Gap of a valence-bond solid of spins 3/2 and 2

An infinite chain repeats the sites A, B, C, D, of spins 3/2, 3/2, 2, 2. H = Σhᵢ has P(3) on AB, P(5/2) + (1/2)P(7/2) on BC, P(3) + (1/2)P(4) on CD and P(5/2) + (1/2)P(7/2) on DA, where P(J) projects two neighbours on total spin J. Bound the bulk gap Δ.

All bounds are rounded outwards (lower ones down, upper ones up). The percentage width comes from the printed bounds, as does the percentage after “at least”, which is rounded down.

The ground state Ω has n = 1, 2, 2, 2 spin-½ singlets on AB, BC, CD, DA, which caps J at 2, 3/2, 2, 3/2, and is unique by the AKLT argument. With x = Sᵢ·Sᵢ₊₁:
AB: J = 0, 1, 2, 3 has x = −15/4, −11/4, −3/4, 9/4, so h = (4x + 15)(4x + 11)(4x + 3)/5760
BC, DA: J = 1/2, 3/2, 5/2, 7/2 has x = −9/2, −3, −1/2, 3, so h = −(2x + 9)(x + 3)(16x − 55)/1260
CD: J = 0, 1, 2, 3, 4 has x = −6, −5, −3, 0, 4, so h = −(x + 6)(x + 5)(x + 3)(13x − 56)/5040

Upper bounds. The single mode ΣuᵢSᵢᶻΩ is orthogonal to Ω. Sᵢᶻ raises a bond's total spin J by at most 1, so the bond costs K|uᵢ − uᵢ₊₁|², with K the product of the top J's probability, the mean squared matrix element and the first penalty. Correlations are ⟨SᵢᶻSⱼᶻ⟩ = (Sᵢ+1)(Sⱼ+1)/3 times −n/(n+2) for each bond between.
bond | J: probability | squared element | K | −n/(n+2)
AB | 0: 1/6, 1: 5/12, 2: 5/12 | 2 → 3: 7/20 | 7/48 | −1/3
BC | 1/2: 1/2, 3/2: 1/2 | 3/2 → 5/2: 7/10 | 7/20 | −1/2
CD | 0: 1/5, 1: 9/20, 2: 7/20 | 2 → 3: 4/5 | 7/25 | −1/2
DA | 1/2: 1/2, 3/2: 1/2 | 3/2 → 5/2: 7/10 | 7/20 | −1/2
For uᵢ = (−1)ⁱ a cell has energy 1351/300 and squared norm 1619/69, so Δ ≤ 0.192. Optimizing a plane wave that alters Ω's matrix-product tensors on 1, 2, 3 sites (19, 79, 303 parameters, 0.3 s) gives Δ ≤ 0.189, 0.157, 0.153 at a phase per cell of 0. On 2 sites, waves with Sᶻ = 0, 1, 2 give 0.157, 0.157, 0.406.

On three sites the penalized spins of the two bonds overlap by 6j symbols. The lowest sectors of h₁ + h₂ with several states in which both bonds can be penalized:
sites | total spin | bond spins | overlaps | least nonzero level
ABC | 2 | 3 × 5/2,7/2 | [[3√21/35,√7/35]] | 350E³ − 875E² + 645E − 147 = 0, E = 0.4866
ABC | 3 | 3 × 5/2,7/2 | [[9√7/35,√70/35]] | 350E³ − 875E² + 528E − 84 = 0, E = 0.2581
ABC | 4 | 3 × 5/2,7/2 | [[√35/7,√14/7]] | 14E² − 35E + 16 = 0, E = (35 − √329)/28
BCD | 3/2 | 5/2,7/2 × 3 | [[3√21/35], [√7/35]] | 350E³ − 875E² + 645E − 147 = 0, E = 0.4866
BCD | 5/2 | 5/2,7/2 × 3,4 | [[13√14/70,3√30/70], [3√42/70,√10/70]] | 49000E⁴ − 147000E³ + 132325E² − 44930E + 4704 = 0, E = 0.1900
BCD | 7/2 | 5/2,7/2 × 3,4 | [[2√105/35,4/7], [√70/14,√6/14]] | 1960E³ − 5880E² + 5013E − 1233 = 0, E = 0.4387
DAB has the same least levels as ABC.
CDA has the same least levels as BCD.
Over all sectors, listed or not, the nonzero levels are at least 0.258 on ABC and DAB; 0.1899 on BCD and CDA. As H² ≥ Σ(hᵢ + hᵢ₊₁)² − Σhᵢ², and h² is at most its largest weight times h, H² ≥ γH holds with γ, set by CD, equal to 0.1899 + 0.1899 − 1, which is not positive.

Lower bounds. Let εₘ be the least nonzero level of m consecutive terms with open ends. Terms more than 1 apart commute, so their products are ≥ 0, and ‖h‖ ≤ 1. Squaring the block and adding its translates, as Knabe did, then gives Δ ≥ (mεₘ − 1)/(m − 1), which no length below makes positive. Gosset and Mozgunov's weights j(m + 1 − j) on the terms give (35/32)(ε₅ − 1/7) at m = 5. More flexibly, a semidefinite program makes Σᵢⱼhᵢhⱼ/(m − |i − j|) − γΣhᵢ/m + Y⊗1 − 1⊗Y ≥ 0 on the block, where Y acts on the excited states of m − 1 terms, within each total spin. Over all translates Y cancels and only distant products are missing, so H² ≥ γH and Δ ≥ γ.
m | largest matrix | εₘ ≥ | its total spin and sites | Gosset–Mozgunov | unknowns in Y | γ | seconds
2 | 4 | 0.1899 | 5/2, BCD | none | 7 | fails (≈ −0.48) | 0.07
3 | 13 | 0.1762 | 1, BCDA | none | 92 | 0.0553 | 0.3
4 | 52 | 0.1752 | 5/2, ABCDA | none | 1225 | 0.141 | 2
5 | 216 | 0.1788 | 1, ABCDAB | 0.0393 | – | not run | 0.5

What mattered at m = 4. Each version of that inequality is limited by a worst block state (uncertified), whose products at distance 0, 1, … add up to about the best γ, in units of its energy. With Y = 0 it has 15, 35, 35, 15% of its energy on successive terms (averaged over degenerate states), whereas Y forces equal shares, on average over where the block starts.
version | % of its energy in the leading parts of h | products by distance | γ
Y = 0 | CD(3): 38, BC(5/2): 22, DA(5/2): 22, AB(3): 11, the rest: 7 | 0.966, −1.130, 0.133, 0.004 | none
no products beyond distance 1 | CD(3): 28, BC(5/2): 22, DA(5/2): 22, AB(3): 19, the rest: 9 | 0.957, −1.071 | none
full | CD(3): 31, BC(5/2): 23, DA(5/2): 23, AB(3): 18, the rest: 5 | 0.975, −0.962, 0.123, 0.006 | 0.141

So 0.141 ≤ Δ ≤ 0.153, a width of 7.8% of the upper bound. The bound from the best explicit u above is too high by at least 25%.